Landau levels with both Rashba and Dresselhaus coupling

An electron in the continuum plane has H = ½π² + 0.2(σ_xπ_y − σ_yπ_x) + 0.8(σ_xπ_x − σ_yπ_y), with π = p + ½(−y, x) for a field B = 1, Pauli matrices σ and ħ = m = e = 1. With n the Landau index, the parity (−1)ⁿσ_z is conserved. Enclose E, the third Landau level of parity +1.

Bounds, including intermediate ones, are rounded outwards (lower ones down, upper ones up). Relative gaps and percentages come from the printed numbers.

The state (n, σ_z) has energy (n + ½). The Rashba term joins (n, ↑) to (n + 1, ↓), with the squared element 2·1·0.2²(n + 1) = 0.08(n + 1). The Dresselhaus term joins (n, ↓) to (n + 1, ↑), with 1.28(n + 1). The sector is a chain with energies aᵢ and bonds bᵢ from i to i + 1:
i | n, spin | aᵢ | bᵢ²
0 | 0, ↑ | 0.5 | 0.08
1 | 1, ↓ | 1.5 | 2.56
2 | 2, ↑ | 2.5 | 0.24
3 | 3, ↓ | 3.5 | 5.12
4 | 4, ↑ | 4.5 | 0.4
5 | 5, ↓ | 5.5 | 7.68
6 | 6, ↑ | 6.5 | 0.56
7 | 7, ↓ | 7.5 | 10.24
8 | 8, ↑ | 8.5 | 0.72
9 | 9, ↓ | 9.5 | 12.8
10 | 10, ↑ | 10.5 | 0.88
11 | 11, ↓ | 11.5 | 15.36

Cutting the chain gives upper bounds. For lower bounds, Cauchy–Schwarz trades each bond b of the tail for shifts −w and −b²/w of its two sites. If the tail then stays above ε, there are at most as many levels below ε as negative pivots dᵢ = aᵢ − ε − bᵢ²/dᵢ₊₁.

Keep 5 sites, with w alternating between 0.19 and 1.7 from b₄ on. Site 5 becomes 5.5 − 1.7 − 0.4/0.19 ≥ 1.694, and site 6 becomes 6.5 − 0.19 − 7.68/1.7 ≥ 1.792. Every two sites these rise by 1.2 and 0.49. At ε = 1.604:
  d₄ = 2.896 − 0.19 ≈ 2.706
  d₃ = 1.896 − 5.12/2.706 ≈ 0.00391
  d₂ = 0.896 − 0.24/0.00391 ≈ −60.5
  d₁ = −0.104 + 2.56/60.5 ≈ −0.0617
  d₀ = −1.104 + 0.08/0.0617 ≈ 0.19
With two negative pivots, E ≥ 1.604. The plain cut at ε = 1.677 has
  d₄ = 2.823
  d₃ = 1.823 − 5.12/2.823 ≈ 0.009327
  d₂ = 0.823 − 0.24/0.009327 ≈ −24.91
  d₁ = −0.177 + 2.56/24.91 ≈ −0.07423
  d₀ = −1.177 + 0.08/0.07423 ≈ −0.099
With three negative pivots, E ≤ 1.677.

Keep 10 sites, with w alternating between 1.5 and 0.11 from b₉ on. Site 10 becomes 10.5 − 0.11 − 12.8/1.5 ≥ 1.8566666, and site 11 becomes 11.5 − 1.5 − 0.88/0.11 ≥ 2.0000000. Every two sites these rise by 0.29 and 0.55. At ε = 1.6101181:
  d₉ = 7.8898819 − 1.5 ≈ 6.3899
  d₈ = 6.8898819 − 0.72/6.3899 ≈ 6.777204
  d₇ = 5.8898819 − 10.24/6.777204 ≈ 4.378934
  d₆ = 4.8898819 − 0.56/4.378934 ≈ 4.7619969
  d₅ = 3.8898819 − 7.68/4.7619969 ≈ 2.27711311
  d₄ = 2.8898819 − 0.4/2.27711311 ≈ 2.714220885
  d₃ = 1.8898819 − 5.12/2.714220885 ≈ 0.003521056
  d₂ = 0.8898819 − 0.24/0.003521056 ≈ −67.2715
  d₁ = −0.1101181 + 2.56/67.2715 ≈ −0.07206335
  d₀ = −1.1101181 + 0.08/0.07206335 ≈ 0.000016
With two negative pivots, E ≥ 1.6101181. The plain cut at ε = 1.6101196 has
  d₉ = 7.8898804
  d₈ = 6.8898804 − 0.72/7.8899 ≈ 6.798624
  d₇ = 5.8898804 − 10.24/6.798624 ≈ 4.383693
  d₆ = 4.8898804 − 0.56/4.383693 ≈ 4.7621342
  d₅ = 3.8898804 − 7.68/4.7621342 ≈ 2.2771581
  d₄ = 2.8898804 − 0.4/2.2771581 ≈ 2.71422286
  d₃ = 1.8898804 − 5.12/2.71422286 ≈ 0.00352093
  d₂ = 0.8898804 − 0.24/0.00352093 ≈ −67.274
  d₁ = −0.1101196 + 2.56/67.274 ≈ −0.07206627
  d₀ = −1.1101196 + 0.08/0.07206627 ≈ −0.000030
With three negative pivots, E ≤ 1.6101196.

In exact arithmetic, with gaps relative to the cyclotron energy 1:
sites | first w | lower | upper | relative gap | seconds
3 | 0.6 | 1.1 | 3.7 | 2.6 | 0.03
4 | 1.9 | 1.5 | 3.3 | 1.8 | 0.03
5 | 0.19 | 1.604 | 1.677 | 0.073 | 0.03
6 | 1.7 | 1.607 | 1.638 | 0.031 | 0.03
8 | 1.6 | 1.61009 | 1.61044 | 3.5e-4 | 0.03
10 | 1.5 | 1.6101181 | 1.6101196 | 1.5e-6 | 0.03
12 | 1.5 | 1.6101181994 | 1.6101182024 | 3.0e-9 | 0.04

The eigenstate's weights on sites 0 to 9 are about 0.0032, 0.0490, 2.8e-5, 0.5363, 0.3727, 0.0287, 0.0097, 2.8e-4, 6.3e-5 and 1.1e-6 (uncertified). They give ⟨σ_z⟩ ≈ −0.229. Second-order perturbation theory from site 2 gives 2.5 + 2.56/1 − 0.24/1 ≈ 4.820, which is above the best upper bound by 321% of 1.

The first three levels of each parity:
parity | level | lower | upper
+1 | 1 | 0.13972 | 0.13973
+1 | 2 | 0.62837 | 0.62838
+1 | 3 | 1.61011 | 1.61012
−1 | 1 | −0.26537 | −0.26536
−1 | 2 | 0.89571 | 0.89572
−1 | 3 | 2.22697 | 2.22698
The ground level has parity −1, and the first gap lies between 0.40508 and 0.40510.